Bottom of the lowest band, from local energies, in an orthorhombic lattice with space group Pnnm

A particle in the infinite continuum has H = −∇² + V, where

V = 3 C₁ + 3 C₂ − 2.5 C₃
C₁ = cos x cos y
C₂ = cos y cos z
C₃ = sin x sin y cos z

The coordinates are the phases bᵢ·r of the cell's reciprocal basis, so ∇² = ∂x² + 0.75∂y² + 1.25∂z², with energies in units of ħ²b₁²/2m. Reciprocal vectors G = (h, j, l) have integer entries, and |G|² = h² + 0.75j² + 1.25l². Bound the least energy E₀, which is measured from V's mean.

Bounds are rounded outwards (lower ones down, upper ones up). Percentages come from the printed numbers.

Term by term V ≥ −(3×1 + 3×1 + 2.5×1) = −8.5, and subdividing the cell proves V ≥ v = −6.01. To improve on E₀ ≥ −6.01, write H = (∇ + ∇S)†·(∇ + ∇S) + ε, with S real and periodic. Here ε = V + ∇²S − |∇S|² is the local energy of exp(−S). The first term is nonnegative and annihilates exp(−S), so min ε ≤ E₀ ≤ max ε (Barta).

Build S from C₁, C₂ and C₃. Each symmetrized wave C below has −∇²C = tC, so its coefficient in ∇Cᵢ·∇Cⱼ is that in CᵢCⱼ times (tᵢ + tⱼ − t)/2.

wave | t | size at most
C₁ | 1.75 | 1
C₂ | 2 | 1
C₃ | 3 | 1
C₄ = cos x cos z | 2.25 | 1
C₅ = cos 2y | 3 | 1
C₆ = cos 2x | 4 | 1
C₇ = sin x sin 2y | 4 | 1
C₈ = cos 2z | 5 | 1
C₉ = cos x cos 2y cos z | 5.25 | 1
C₁₀ = cos 2x cos 2y | 7 | 1
C₁₁ = cos 2y cos 2z | 8 | 1
C₁₂ = sin 2x sin 2y cos z | 8.25 | 1
C₁₃ = cos 2x cos 2z | 9 | 1
C₁₄ = sin x sin 2y cos 2z | 9 | 1
C₁₅ = cos 2x cos 2y cos 2z | 12 | 1

C₁² = 1/4 + (1/4) C₅ + (1/4) C₆ + (1/4) C₁₀, so |∇C₁|² = 7/16 + (1/16) C₅ − (1/16) C₆ − (7/16) C₁₀
C₁C₂ = (1/2) C₄ + (1/2) C₉, so ∇C₁·∇C₂ = (3/8) C₄ − (3/8) C₉
C₁C₃ = (1/4) C₁₂, so ∇C₁·∇C₃ = −(7/16) C₁₂
C₂² = 1/4 + (1/4) C₅ + (1/4) C₈ + (1/4) C₁₁, so |∇C₂|² = 1/2 + (1/8) C₅ − (1/8) C₈ − (1/2) C₁₁
C₂C₃ = (1/4) C₇ + (1/4) C₁₄, so ∇C₂·∇C₃ = (1/8) C₇ − (1/2) C₁₄
C₃² = 1/8 − (1/8) C₅ − (1/8) C₆ + (1/8) C₈ + (1/8) C₁₀ − (1/8) C₁₁ − (1/8) C₁₃ + (1/8) C₁₅, so |∇C₃|² = 3/8 − (3/16) C₅ − (1/8) C₆ + (1/16) C₈ − (1/16) C₁₀ + (1/8) C₁₁ + (3/16) C₁₃ − (3/8) C₁₅

For S = s₁C₁ + s₂C₂ + s₃C₃, ε has mean −0.4375 s₁² − 0.5 s₂² − 0.375 s₃², and its terms include C₁ times 3 − 1.75 s₁, C₂ times 3 − 2 s₂ and C₃ times −2.5 − 3 s₃.

The coefficients 12/7, 1.5 and −5/6 would make ∇²S cancel V. Tuned for a term-by-term estimate, S = 0.22 C₁ + 0.42 C₂ − 0.83 C₃ gives
ε = −0.3677125 + 2.615 C₁ + 2.16 C₂ − 0.01 C₃ − 0.0693 C₄ + 0.10409375 C₅ + 0.0891375 C₆ + 0.08715 C₇ − 0.02100625 C₈ + 0.0693 C₉ + 0.06423125 C₁₀ + 0.0020875 C₁₁ − 0.159775 C₁₂ − 0.12916875 C₁₃ − 0.3486 C₁₄ + 0.2583375 C₁₅.
The waves add up to at most 6.188 in size, so E₀ ≥ −6.56, which is no better than v.

Tuned for the true minimum, S = 0.7 C₁ + 0.92 C₂ − 0.41 C₃ gives
ε = −0.7006125 + 1.775 C₁ + 1.16 C₂ − 1.27 C₃ − 0.483 C₄ − 0.10490625 C₅ + 0.0516375 C₆ + 0.0943 C₇ + 0.09529375 C₈ + 0.483 C₉ + 0.22488125 C₁₀ + 0.4021875 C₁₁ − 0.251125 C₁₂ − 0.03151875 C₁₃ − 0.3772 C₁₄ + 0.0630375 C₁₅.
Subdivision proves −3.16 ≤ ε ≤ 3.0 everywhere.

Since min ε is concave in S, it can be maximized numerically, and then proved by subdivision. The listed waves join S in order of their terms' sizes in the last ε above. The shortfall is measured from the upper end of −2.3850 ≤ E₀ ≤ −2.3849, which Ritz's method and a Schur complement give in 615 fully symmetric functions (the ground state is positive, so it has that symmetry).

waves in S | rounded coefficients of C₁, C₂, C₃ | E₀ ≥ | relative shortfall | time
C₁, C₂ and C₃ | 0.70, 0.92, −0.41 | −3.152 | 32% | 0.1 s
+ C₄, C₉ | 1.0, 0.94, −0.44 | −2.882 | 21% | 0.3 s
+ C₁₁, C₁₂, C₁₄ | 0.95, 1.1, −0.45 | −2.712 | 14% | 2.2 s
+ C₅, C₆, C₇, C₈, C₁₀, C₁₃, C₁₅ | 1.1, 1.0, −0.50 | −2.564 | 7.5% | 0.6 s
+ 15 more from the previous row's ε | 1.3, 1.2, −0.56 | −2.450 | 2.7% | 0.96 s

Add one wave to C₁, C₂ and C₃ and optimize again, for six of the twelve others. C₄ with a rounded coefficient of −0.13 gives E₀ ≥ −2.913 (removing 31% of the shortfall), C₉ with 0.085 gives −2.883 (35%), C₁₀ with 0.063 gives −2.981 (22%), C₁₁ with 0.061 gives −2.930 (29%) and C₁₂ with 0.036 gives −3.132 (2.6%). C₁₄ removes little or nothing.

Second-order perturbation theory gives −3²×(1/4)/1.75 − 3²×(1/4)/2 − 2.5²×(1/8)/3 ≈ −2.671, which is provably too low, by about 12% of |E₀|.